Temple's bound for LiH₃⁵⁺ as an uneven chain

Nuclei 1–4, of charges 1, 3, 1, 1, are fixed on the z axis at 0, 0.6, 1.8 and 3. An electron in ℝ³, at distances r₁, …, r₄ from them, has H = −½Δ − 1/r₁ − 3/r₂ − 1/r₃ − 1/r₄ in atomic units. We enclose its ground energy E from a trial function's mean ⟨H⟩ and variance σ².

Bounds are rounded outwards (lower ones down, upper ones up), and gaps come from the printed numbers. Each basis's ⟨H⟩ and Eckart's numerator are rounded up, and ρ and Eckart's denominator down.

The point group is C∞v, and no two sites are equivalent. The distances, which the sums use unrounded, are
site | to 1 | to 2 | to 3 | to 4 | others' charge/distance, summed | ⟨H⟩ in its 1s orbital
1 | 0 | 0.6 | 1.8 | 3 | 5.89 | −3.93
2 | 0.6 | 0 | 1.2 | 2.4 | 2.92 | −7.29
3 | 1.8 | 1.2 | 0 | 1.2 | 3.89 | −3.68
4 | 3 | 2.4 | 1.2 | 0 | 2.42 | −2.71

The ground state has no node, so the group leaves it unchanged, and all trial functions below are invariant too. If ρ is at most the next level of that symmetry, then ⟨(H−E)(H−ρ)⟩ ≥ 0, so E ≥ ⟨H⟩ − σ²/(ρ − ⟨H⟩) once ⟨H⟩ < ρ. Birman–Schwinger with N Sturmian shells on each of the 4 sites and a bounded tail certifies these floors under the first three such levels:
N | lowest | second | third | time
2 | −8.61 | −4.35 | −3.93 | 40 ms
4 | −7.71 | −3.88 | −3.15 | 40 ms
6 | −7.49 | −3.82 | −2.99 | 60 ms
8 | −7.42 | −3.80 | −2.94 | 80 ms
12 | −7.38 | −3.79 | −2.91 | 0.2 s
20 | −7.354 | −3.786 | −2.898 | 1.4 s
So take ρ = −3.79.

As a first trial function u, add up
2e^(−10r₁²);
4e^(−1.2r₂²) + 10e^(−10r₂²).
With T = −½Δ and V = T − H, normalized u has ⟨T⟩ = 4.08, ⟨V⟩ = 11.14, ‖Tu‖² = 60.7, 2⟨Tu,Vu⟩ = 173.1 and ⟨V²⟩ = 188.4. So ⟨H⟩ is in [−7.07, −7.06] and σ² = ‖Hu‖² − ⟨H⟩² ≈ 60.7 − 173.1 + 188.4 − 49.9, from unrounded integrals, is at most 26.2, which gives E ≥ −7.07 − 26.2/3.27 ≥ −15.1.

Now give each site Gaussians with exponents 0.25×2.5ʲ, j = 0–31 for s, 1–10 for p, 1–6 for d and 2–4 for f, and keep their combinations of that symmetry; the interval integrals take 12 s. Temple uses the Ritz vector, and Lehmann's bound is Temple's maximized over the basis, which grows in j or in angular momentum, whichever gives the smaller σ². The split is the percentage of σ² within 0.04 of a site, from 0.04 to 0.4, and beyond 0.4 (uncertified).
basis | size | ⟨H⟩ | σ² ≤ | split | Temple | Lehmann | its gap/(−E)
s, j≤3 | 16 | −6.977 | 23.2 | 42/52/6 | −14.26 | −10.16 | 43%
s, j≤6 | 28 | −7.331 | 15.0 | 88/12/<1 | −11.57 | −9.24 | 26%
s, j≤10 | 44 | −7.341 | 3.03 | 95/4/1 | −8.20 | −7.98 | 8.7%
s, j≤15 | 64 | −7.341 | 0.434 | 70/24/6 | −7.47 | −7.45 | 1.5%
s, j≤20 | 84 | −7.3416 | 0.159 | 20/65/15 | −7.387 | −7.379 | 0.51%
sp, j≤20 | 124 | −7.3471 | 0.0421 | 73/17/10 | −7.359 | −7.359 | 0.16%
sp, j≤25 | 144 | −7.34714 | 0.0145 | 23/49/28 | −7.3513 | −7.3509 | 0.051%
spd, j≤25 | 168 | −7.347404 | 0.00355 | 88/7/5 | −7.34841 | −7.34837 | 0.013%
spd, j≤31 | 192 | −7.347404 | 0.000635 | 36/37/27 | −7.34759 | −7.34757 | 0.0023%
spdf, j≤31 | 204 | −7.347406 | 0.000487 | 45/27/28 | −7.34755 | −7.34753 | 0.0017%
In the last row Temple's bound is 0.000487/3.56 ≈ 0.00014 under ⟨H⟩, and beats the Sturmian floor −7.354.

Raising the top exponent from 2384 to 232831 divides σ² by 7.0 and lifts Temple's bound by 0.73, while the unrounded ⟨H⟩ moves by 5×10⁻⁵. A missing cusp costs variance in proportion to (charge × ψ)² at the site. The best ψ has |ψ| = 0.76 at {1}, |ψ| = 3.0 at {2}, |ψ| = 0.12 at {3} and |ψ| = 0.0037 at {4}, which, counting every site, predicts shares of 1%, 99%, <1% and <1%; within 0.04 of the sites, the row s, j≤10 has 1%, 99%, <1% and <1%. In the row s, j≤3, Lehmann's vector cuts Temple's error, measured from −7.347406, 2.5-fold although only 40% of it is the wanted state; 40% is the last row's second Ritz state, at −3.78.

Leaving out some of the 204 functions moves the two unrounded bounds as follows:
left out | ⟨H⟩ rises by | Lehmann falls by
j>10 | 4.6×10⁻⁵ | 0.43
exponents up to 0.625 | 0.00068 | 0.00085
p | 0.0031 | 0.0044
d | 9.9×10⁻⁵ | 0.0016
f | 1.8×10⁻⁶ | 3.4×10⁻⁵
those on {1} | 0.0042 | 0.0084
those on {2} | 0.41 | 1.4
those on {3} | 0.00041 | 0.00044
those on {4} | 9.5×10⁻⁷ | 3.0×10⁻⁶

With ρ = −4.35 from N = 2, Temple's last gap would be 0.00016 in place of 0.00014. Lehmann's method with two levels under ρ = −2.9 gives E ≥ −7.34751. Its floor for the second level of this symmetry, with the second Ritz value, puts that level in [−3.78503, −3.78486], which is [3.56237, 3.56265] above E. By Eckart's inequality, at most (⟨H⟩ − E)/(ρ − E) ≤ 0.00011/3.55 ≤ 3.1×10⁻⁵ of the last Ritz vector's squared norm lies outside the true state. Altogether −7.34751 ≤ E ≤ −7.347406.